A one-dimensional cluster A₂BC with contact forces

The real line holds two bosons A of mass 9, one particle B of mass 2 and one particle C of mass 9. H = Σpᵢ²/2mᵢ + Σgᵢⱼδ(xᵢ − xⱼ) over six pairs (ħ = 1), where g(AA) = −1, g(AB) = −2, g(AC) = −1 and g(BC) = 2. Is A₂BC stable, and where is the bottom E of its spectrum?

Decimal bounds, including those on the margin of stability, are rounded outwards (lower ones down, upper ones up). Percentages come from the printed bounds.

A pair of reduced mass μ has the cusp exp(−κ|x|), with κ = −μg: κ(AA) = 1 × 9/2 = 9/2, κ(AB) = 2 × 18/11 = 36/11, κ(AC) = 1 × 9/2 = 9/2 and κ(BC) = −2 × 18/11 = −36/11. So A₂ is bound at −½ × 9/2 × 1 = −9/4, AB is bound at −½ × 36/11 × 2 = −36/11 and AC is bound at −½ × 9/2 × 1 = −9/4.

Hall–Post: the internal kinetic energy is the sum of the pairs' relative ones with weights (mᵢ + mⱼ)/29, and each weight divides that pair's energy. Dropping the BC repulsion leaves E ≥ −(9/4)/(18/29) − 2 × (36/11)/(11/29) − 2 × (9/4)/(18/29) = −27231/968 ≥ −28.1312.

Barta: E is at least the least Hψ/ψ of any positive ψ. The product ψ of the six cusps cancels every δ, and decays in each gap at the rate a = Σκ of the pairs spanning it. With vᵢ = −∂ᵢ ln ψ/mᵢ, the six orderings up to reflection have
ordering | a | v | Hψ/ψ = −Σ½mv² | probability, rounded to sum to 1
AABC | 135/11, 171/11, 63/11 | −15/11, −4/11, 54/11, 7/11 | −2025/242 − 72/121 − 2916/121 − 441/242 = −4221/121 | 0.0676
AACB | 135/11, 171/11, 36/11 | −15/11, −4/11, 15/11, 18/11 | −2025/242 − 72/121 − 2025/242 − 324/121 = −2421/121 | 0.1184
ABAC | 135/11, 9, 63/11 | −15/11, 18/11, 4/11, 7/11 | −2025/242 − 324/121 − 72/121 − 441/242 = −1629/121 | 0.1168
ABCA | 135/11, 9, 135/11 | −15/11, 18/11, −4/11, 15/11 | −2025/242 − 324/121 − 72/121 − 2025/242 = −2421/121 | 0.0545
ACAB | 135/11, 9, 36/11 | −15/11, 4/11, 7/11, 18/11 | −2025/242 − 72/121 − 441/242 − 324/121 = −1629/121 | 0.2045
BAAC | 36/11, 9, 63/11 | −18/11, −7/11, 4/11, 7/11 | −324/121 − 441/242 − 72/121 − 441/242 = −837/121 | 0.4382
The least value, in AABC, proves E ≥ −4221/121 ≥ −34.8843. The probabilities go as 1/Πa, and averaging with their unrounded values gives E ≤ −13.1756.

The v need not be a gradient. Squaring ∂ᵢ + mᵢvᵢ proves E ≥ −max Σ½mv² whenever the separation speeds of two neighbours, before and after their exchange, add up to at least −2g: 2 for AA, 4 for AB, 2 for AC and −4 for BC. The optimum rounds to this, with v reversed and negated in mirror images.
ordering | v | Σ½mv²
AABC | −0.92, 0.08, 3.38, 0.08 | 15.2908
AACB | −1.23, −0.23, 1.32, 0.62 | 15.2713
ABAC | −1.5, −0.03, 0.67, 0.84 | 15.32115
ABCA | −1.01, 1.43, −0.57, 1.26 | 15.2416
ACAB | −1.35, 0.21, 0.66, 2.22 | 15.2883
BAAC | −3.11, −0.58, 0.42, 0.86 | 15.3079
In BAAC, for instance, BA has 2.53 + 1.47 = 4 with ABAC, AA has 2 × 1 = 2 and AC has 0.44 + 1.56 = 2 with BACA. Hence E ≥ −15.32115.

For an upper bound, let the rate in a gap depend freely on the two groups that it separates: a = 11.7 for A–ABC, 4.5 for B–A₂C, 6.4 for C–A₂B, 13.9 for A₂–BC and 10.2 for AB–AC.
ordering | probability, rounded to sum to 1 | v | Σ½mv² | contacts Σga
AABC | 0.0999 | −1.3, −11/45, 3.75, 32/45 | 24.21 | −11.7 − 27.8 + 12.8 = −26.7
AACB | 0.1421 | −1.3, −11/45, 47/45, 2.25 | 17.85 | −11.7 − 13.9 + 9 = −16.6
ABAC | 0.1361 | −1.3, 0.75, 19/45, 32/45 | 11.25 | −23.4 − 20.4 − 6.4 = −50.2
ABCA | 0.0744 | −1.3, 0.75, −1/6, 1.3 | 15.90 | −23.4 + 20.4 − 11.7 = −14.7
ACAB | 0.1936 | −1.3, 1/6, 19/30, 2.25 | 14.60 | −11.7 − 10.2 − 9 = −30.9
BAAC | 0.3539 | −2.25, −19/30, 19/45, 32/45 | 9.945 | −9 − 10.2 − 6.4 = −25.6
The unrounded entries give E ≤ −13.9809, and sums of 3, 8 and 24 such functions, with identical particles told apart and then symmetrized, give −14.1154, −14.2781 and −14.3114 (1.2 s).

Against E ≤ −14.3114, relative gaps are 97% for Hall–Post, 144% for Barta and 6.9% for the unrounded v, whose bound is −15.2920 (20 ms). Dropping the BC repulsion lowers that to −19.612. Uncertified, the optimum's multipliers (and the trial state) give probability 0.268 (0.317) to BAAC, 0.169 (0.195) to ACAB and 0.133 (0.156) to AACB, the trial state's three likeliest orderings, while ⟨δ⟩ is 6.39 (6.44) for AA, 4.10 (3.92) for AB, 4.75 (5.05) for AC and 0.84 (1.79) for BC.

The same bound on the fragments gives thresholds of at least −12.2501 for C + A₂B, −9 for B + A₂C, −243/44 for AB + AC, at least −4.3809 for A + ABC and −9/4 for A₂ + BC. So A₂BC is stable, by at least 2.0613, or about 14% of |E|.